Rydberg blockade on a king's graph with vacancies (40 atoms), at detuning Δ = −1

40 atoms sit on a square grid of spacing 1 (dots are empty):
  1  2  .  .  .  3  .
  4  5  6  7  8  9 10
 11 12  . 13 14  . 15
 16 17 18 19 20 21 22
 23 24  .  . 25 26 27
 28 29 30 31 32 33 34
 35 36 37 38  . 39 40
A radius of 1.6 blockades 104 pairs. No such pair may be doubly excited. In units of half the Rabi frequency, H = −Σ σˣᵢ − Δk on the allowed configurations, where k counts excited atoms and Δ = −1. Bound the lowest energy E₀.

Bounds, including those on Hψ/ψ, ⟨k⟩ and the cliques' levels, are rounded outwards (lower ones down, upper ones up). Widths come from the printed bounds.

Keeping the blockade only inside the cliques {1,2,4,5}, {3,8,9}, {6,7}, {10,15}, {11,12,16,17}, {13,14,19,20}, {18}, {21,22,26,27}, {23,24,28,29}, {25,32}, {30,31,37,38}, {33,34,39,40}, {35,36} enlarges the space, which can only lower the energy. Each clique is then a superatom whose drive grows as √size, with lowest level −(−1 + √(1 + 4×4))/2 > −1.562, −(−1 + √(1 + 4×3))/2 > −1.303, −(−1 + √(1 + 4×2))/2 = −1 and −(−1 + √(1 + 4×1))/2 > −0.619, so E₀ ≥ −7×1.562 − 1.303 − 4×1 − 0.619 = −16.856. Keeping it inside the larger parts {1…20} and {21…40}, with 2167 and 1572 states, certified diagonalization gives E₀ ≥ −7.361 − 7.125 = −14.486.

Off-diagonal elements are ≤ 0, so E₀ ≥ min Hψ/ψ for any ψ > 0 (Barta). The N(k) configurations with k excitations leave at most F(k) atoms free to be excited. Take ψ = 0.43ᵏ. Then Hψ/ψ (last column) is lowest for an excited set that leaves the most free:
k | N | F | −k/0.43 + k − 0.43F ≥
0 | 1 | 40 | −17.2
1 | 40 | 36 | −16.81
2 | 676 | 33 | −16.85
3 | 6323 | 29 | −16.45
4 | 36,063 | 27 | −16.92
5 | 130,449 | 23 | −16.52
6 | 302,160 | 21 | −16.99
7 | 442,962 | 17 | −16.59
8 | 398,364 | 15 | −17.06
9 | 209,126 | 12 | −17.1
10 | 60,523 | 9 | −17.13
11 | 9294 | 6 | −17.17
12 | 733 | 3 | −17.2
13 | 24 | 0 | −17.24
So this ψ gives E₀ ≥ −17.24. From above, ψ = 0.35ᵏ weights the rows by N×0.1225ᵏ, mostly k = 0 (2.5%), k = 1 (12.1%), k = 2 (25.0%), k = 3 (28.6%), k = 4 (20.0%), k = 5 (8.9%) and k = 6 (2.5%). The unrounded weights give ⟨k⟩ ≥ 2.9083, so E₀ ≤ −(−1 + 2/0.35)⟨k⟩ ≤ −13.71.

Now let ψ be any function of k. Barta gives E₀ ≥ −16.74 if every ratio r(k) = ψ(k+1)/ψ(k) has F(k)r(k) ≤ 16.74 + k − k/r(k−1). Rounding each down:
  r(0) = 16.74/40 → 0.4185
  r(1) = (16.74 + 1 − 1/0.4185)/36 → 0.4264
  r(2) = (16.74 + 2 − 2/0.4264)/33 → 0.4257
  r(3) = (16.74 + 3 − 3/0.4257)/29 → 0.4376
  r(4) = (16.74 + 4 − 4/0.4376)/27 → 0.4296
  r(5) = (16.74 + 5 − 5/0.4296)/23 → 0.4391
  r(6) = (16.74 + 6 − 6/0.4391)/21 → 0.4321
  r(7) = (16.74 + 7 − 7/0.4321)/17 → 0.4435
  r(8) = (16.74 + 8 − 8/0.4435)/15 → 0.4467
  r(9) = (16.74 + 9 − 9/0.4467)/12 → 0.466
  r(10) = (16.74 + 10 − 10/0.466)/9 → 0.5867
  r(11) = (16.74 + 11 − 11/0.5867)/6 → 1.4985
  r(12) = (16.74 + 12 − 12/1.4985)/3 → 6.9106
and finally 16.74 + 13 − 13/6.9106 ≈ 28 ≥ 0. This is a tridiagonal eigenproblem with squared off-diagonals (k+1)F(k) = 40, 72, 99, 116, 135, 138, 147, 136, 135, 120, 99, 72, 39. Rayleigh's upper bound replaces F(k) by its mean (k+1)N(k+1)/N(k), giving 40, 67.6, 84.2, 91.3, 90.4, 83.4, 71.8, 57.6, 42.5, 28.9, 18.6, 11.4, 5.53.

Barta's and Rayleigh's bounds, each optimized separately, with parameters counted after symmetry and widths relative to the 13.72 that driving provably gains:
  ψ(k), from the two tridiagonal eigenvalues (13 parameters): [−16.74, −13.72], 22%
The larger parts do better from below, and narrow that to [−14.486, −13.72], 5.6%.

Elsewhere ψ(k) gives [−8.41, −7.76] at Δ = −4, [−22.29, −17.29] at Δ = 0, [−38.95, −29.43] at Δ = 2 and [−261.94, −260.27] at Δ = 20. For large Δ the ends approach −13Δ − 39/Δ and −13Δ − 5.53/Δ.